Where Temple's bound loses for ¹A′, ³A′ and ³A″ in BeH₂⁴⁺ (triangle with sides R and 3R/2 at 60°, R = 1.25 bohr)

Two electrons move in the continuum around fixed nuclei: H(1) is a distance R from Be and H(2) is 3R/2 from it, at an angle of 60°, where R = 1.25. In atomic units Ĥ = h₁ + h₂ + 1/r₁₂, with h = −∇²/2 − 1/r_H(1) − 4/r_Be − 1/r_H(2). Energies omit the nuclear repulsion, 4/1.25 + 1/1.654 + 4/1.875 ≈ 5.938. The point group is Cs, with H(1) at (0.93, 0, 0), Be at (−0.27, −0.37, 0) and H(2) at (0.15, 1.46, 0). In each of the sectors ¹A′ (totally symmetric), ³A′ and ³A″ (transforming like z), the levels are E₀ ≤ E₁ ≤ …, with each multiplet counted once. How is a trial function's residual spread over kinetic energy, and what does weighting it gain?

Bounds are rounded outwards (lower ones and ρ down, upper ones up), and gaps and percentages come from the printed numbers. Gaps, w and w·m are rounded up, and shares of ‖r‖² down.

Certified lower bounds on the levels of h include −9.347 (1a′), −3.929 (2a′), −3.340 (3a′), −3.171 (1a″), −2.906 (4a′), −1.895 (2a″) and −1.768 (3a″). Their sums bound the levels of Ĥ, as the repulsion is positive. Bazley's projection, 1/r₁₂ ≥ (Q r₁₂ Q)⁻¹ with Q spanned by the pairs of 45 orbitals, restores part of it:

sector | some low configurations without repulsion | Bazley's E₀ ≥ | Bazley's E₁ ≥
¹A′ | (1a′)² −18.694, 1a′ 2a′ −13.276, 1a′ 3a′ −12.687 | −16.505 | −12.357
³A′ | 1a′ 2a′ −13.276, 1a′ 3a′ −12.687, 1a′ 4a′ −12.253 | −12.458 | −11.861
³A″ | 1a′ 1a″ −12.518, 1a′ 2a″ −11.242, 1a′ 3a″ −11.115 | −11.640 | −10.709

For a normalized ψ of K symmetrized correlated Gaussians, λ = ⟨Ĥ⟩ is an upper bound and r = (Ĥ − λ)ψ is the residual. If λ < ρ ≤ E₁, then (Ĥ − E₀)(Ĥ − ρ) ≥ 0, which gives Temple's E₀ ≥ λ − ‖r‖²/(ρ − λ). Even with half its kinetic energy, h is certified to stay above −18.5. So with T the electrons' kinetic energy and any s > 0, Ĥ + c ≥ (T + s)/2 for c = 37 + s/2. Dividing the product by Ĥ + c discounts the residual's short wavelengths, and gives the weighted bound E₀ ≥ λ − μ(ρ + c)/(ρ − λ) for a certified μ ≥ 2⟨r|(T + s)⁻¹|r⟩. Both norms are rounded up far enough to cover the rounding of λ.

Both norms come from m(t) = ⟨r|exp(−tT)|r⟩, in which kinetic energies above about 1/t are damped: ‖r‖² = m(0), and μ must be at least 2∫exp(−st)m(t)dt over t > 0. That integrand is convex, so trapezoids overestimate it, and any μ ≥ Σ w·m will do. The weight w is exp(−st) times the lengths of the intervals beside t, with 2/s for the unbounded one. Each sector's first table has m for several bases, and that sum for the largest, all rounded up. Its second compares some smaller bases' gaps with their error, estimated by the height δ of their λ above the best one.

¹A′ has ρ = −12.357, s = 10 and c = 42:

t | m, K = 8 | m, K = 32 | m, K = 128 | w | w·m
0 | 39.5 | 7.36 | 1.28 | 2.00×10⁻⁷ | 2.56×10⁻⁷
2×10⁻⁷ | not computed | not computed | 0.133 | 1.00×10⁻⁶ | 1.33×10⁻⁷
1×10⁻⁶ | not computed | not computed | 0.0246 | 4.80×10⁻⁶ | 1.19×10⁻⁷
5×10⁻⁶ | not computed | 1.27 | 0.00727 | 1.90×10⁻⁵ | 1.39×10⁻⁷
2×10⁻⁵ | not computed | 0.448 | 0.00287 | 9.50×10⁻⁵ | 2.73×10⁻⁷
0.0001 | 9.35 | 0.136 | 0.000974 | 0.000480 | 4.68×10⁻⁷
0.0005 | 2.14 | 0.0336 | 0.000340 | 0.00190 | 6.46×10⁻⁷
0.002 | 0.645 | 0.0103 | 0.000120 | 0.00932 | 1.12×10⁻⁶
0.01 | 0.125 | 0.00284 | 2.51×10⁻⁵ | 0.0435 | 1.10×10⁻⁶
0.05 | 0.0268 | 0.000539 | 3.30×10⁻⁶ | 0.116 | 3.83×10⁻⁷
0.2 | 0.00487 | 8.46×10⁻⁵ | 3.88×10⁻⁷ | 0.0474 | 1.84×10⁻⁸

The sum is at most 4.66×10⁻⁶. With μ = 4.66×10⁻⁶ and λ = −16.3417853 the gap is 4.66×10⁻⁶·29.643/3.9847853 ≤ 0.0000347, against Temple's 1.28/3.9847853 ≤ 0.322. So E₀ ∈ [−16.3418200, −16.3417853].

K | λ | δ | ‖r‖² | μ | Temple gap/δ | weighted gap/δ
2 | −15.999 | 0.343 | 119 | 0.713 | 95 | 17
4 | −16.261 | 0.0808 | 74.9 | 0.178 | 237 | 17
8 | −16.329 | 0.0128 | 39.5 | 0.0274 | 777 | 16
16 | −16.3397 | 0.00209 | 19.0 | 0.00485 | 2283 | 17
32 | −16.34156 | 0.000225 | 7.36 | 0.000519 | 8209 | 17

³A′ has ρ = −11.861, s = 10 and c = 42:

t | m, K = 16 | m, K = 64 | m, K = 256 | w | w·m
0 | 25.0 | 4.94 | 1.05 | 1.00×10⁻⁶ | 1.05×10⁻⁶
1×10⁻⁶ | not computed | not computed | 0.0512 | 5.00×10⁻⁶ | 2.56×10⁻⁷
5×10⁻⁶ | not computed | not computed | 0.0178 | 1.90×10⁻⁵ | 3.39×10⁻⁷
2×10⁻⁵ | not computed | 0.517 | 0.00678 | 9.50×10⁻⁵ | 6.45×10⁻⁷
0.0001 | 6.69 | 0.192 | 0.00256 | 0.000480 | 1.23×10⁻⁶
0.0005 | 2.26 | 0.0553 | 0.000885 | 0.00190 | 1.69×10⁻⁶
0.002 | 0.915 | 0.0164 | 0.000310 | 0.00932 | 2.89×10⁻⁶
0.01 | 0.229 | 0.00362 | 7.69×10⁻⁵ | 0.0435 | 3.35×10⁻⁶
0.05 | 0.0385 | 0.000683 | 1.31×10⁻⁵ | 0.116 | 1.52×10⁻⁶
0.2 | 0.00623 | 0.000119 | 1.74×10⁻⁶ | 0.0474 | 8.25×10⁻⁸

The sum is at most 1.31×10⁻⁵. With μ = 1.31×10⁻⁵ and λ = −12.445061 the gap is 1.31×10⁻⁵·30.139/0.584061 ≤ 0.000676, against Temple's 1.05/0.584061 ≤ 1.80. So E₀ ∈ [−12.445737, −12.445061].

K | λ | δ | ‖r‖² | μ | Temple gap/δ | weighted gap/δ
2 | −12.042 | 0.403 | 77.8 | 0.578 | 1067 | 239
4 | −12.267 | 0.178 | 54.9 | 0.202 | 760 | 84
8 | −12.373 | 0.0721 | 39.6 | 0.0898 | 1073 | 73
16 | −12.427 | 0.0181 | 25.0 | 0.0333 | 2440 | 98

³A″ has ρ = −10.709, s = 10 and c = 42:

t | m, K = 16 | m, K = 64 | m, K = 256 | w | w·m
0 | 17.5 | 3.20 | 1.29 | 1.00×10⁻⁶ | 1.29×10⁻⁶
1×10⁻⁶ | not computed | not computed | 0.0767 | 5.00×10⁻⁶ | 3.84×10⁻⁷
5×10⁻⁶ | not computed | 0.339 | 0.0176 | 1.90×10⁻⁵ | 3.35×10⁻⁷
2×10⁻⁵ | 7.54 | 0.131 | 0.00636 | 9.50×10⁻⁵ | 6.05×10⁻⁷
0.0001 | 2.41 | 0.0399 | 0.00282 | 0.000480 | 1.36×10⁻⁶
0.0005 | 0.500 | 0.0128 | 0.00112 | 0.00190 | 2.13×10⁻⁶
0.002 | 0.183 | 0.00548 | 0.000444 | 0.00932 | 4.14×10⁻⁶
0.01 | 0.0493 | 0.00163 | 0.000126 | 0.0435 | 5.49×10⁻⁶
0.05 | 0.00989 | 0.000363 | 2.70×10⁻⁵ | 0.116 | 3.14×10⁻⁶
0.2 | 0.00172 | 7.14×10⁻⁵ | 4.46×10⁻⁶ | 0.0474 | 2.12×10⁻⁷

The sum is at most 1.91×10⁻⁵. With μ = 1.91×10⁻⁵ and λ = −11.624462 the gap is 1.91×10⁻⁵·31.291/0.915462 ≤ 0.000653, against Temple's 1.29/0.915462 ≤ 1.41. So E₀ ∈ [−11.625115, −11.624462].

K | λ | δ | ‖r‖² | μ | Temple gap/δ | weighted gap/δ
2 | −11.295 | 0.329 | 71.7 | 0.530 | 372 | 86
4 | −11.537 | 0.0875 | 51.7 | 0.151 | 714 | 65
8 | −11.606 | 0.0185 | 28.3 | 0.0279 | 1705 | 53

At most 2.72 m(t) of ‖r‖² can lie at kinetic energies T < 1/t, so the rest lies higher. That share is shown for the largest basis, using a lower bound on its ‖r‖². The table also gives the factors by which the error and the two norms fall as K grows, and the enclosure's width relative to the ionization energy (the ion's ground energy, from a separate trial function, less this level's upper bound: −9.340 + 16.341 = 7.001 for ¹A′, −9.340 + 12.445 = 3.105 for ³A′, −9.340 + 11.624 = 2.284 for ³A″).

sector | share of ‖r‖² | K | δ falls by | μ by | ‖r‖² by | width | seconds for the largest basis
¹A′ | 1 − 2.72·0.133/1.27 ≥ 71% at T > 5000000 | 8 → 32 | 57 | 53 | 5.4 | 0.00050% | 8.3
³A′ | 1 − 2.72·0.0512/1.04 ≥ 86% at T > 1000000 | 4 → 16 | 9.8 | 6.1 | 2.2 | 0.022% | 29
³A″ | 1 − 2.72·0.0767/1.27 ≥ 83% at T > 1000000 | 2 → 8 | 18 | 19 | 2.5 | 0.029% | 46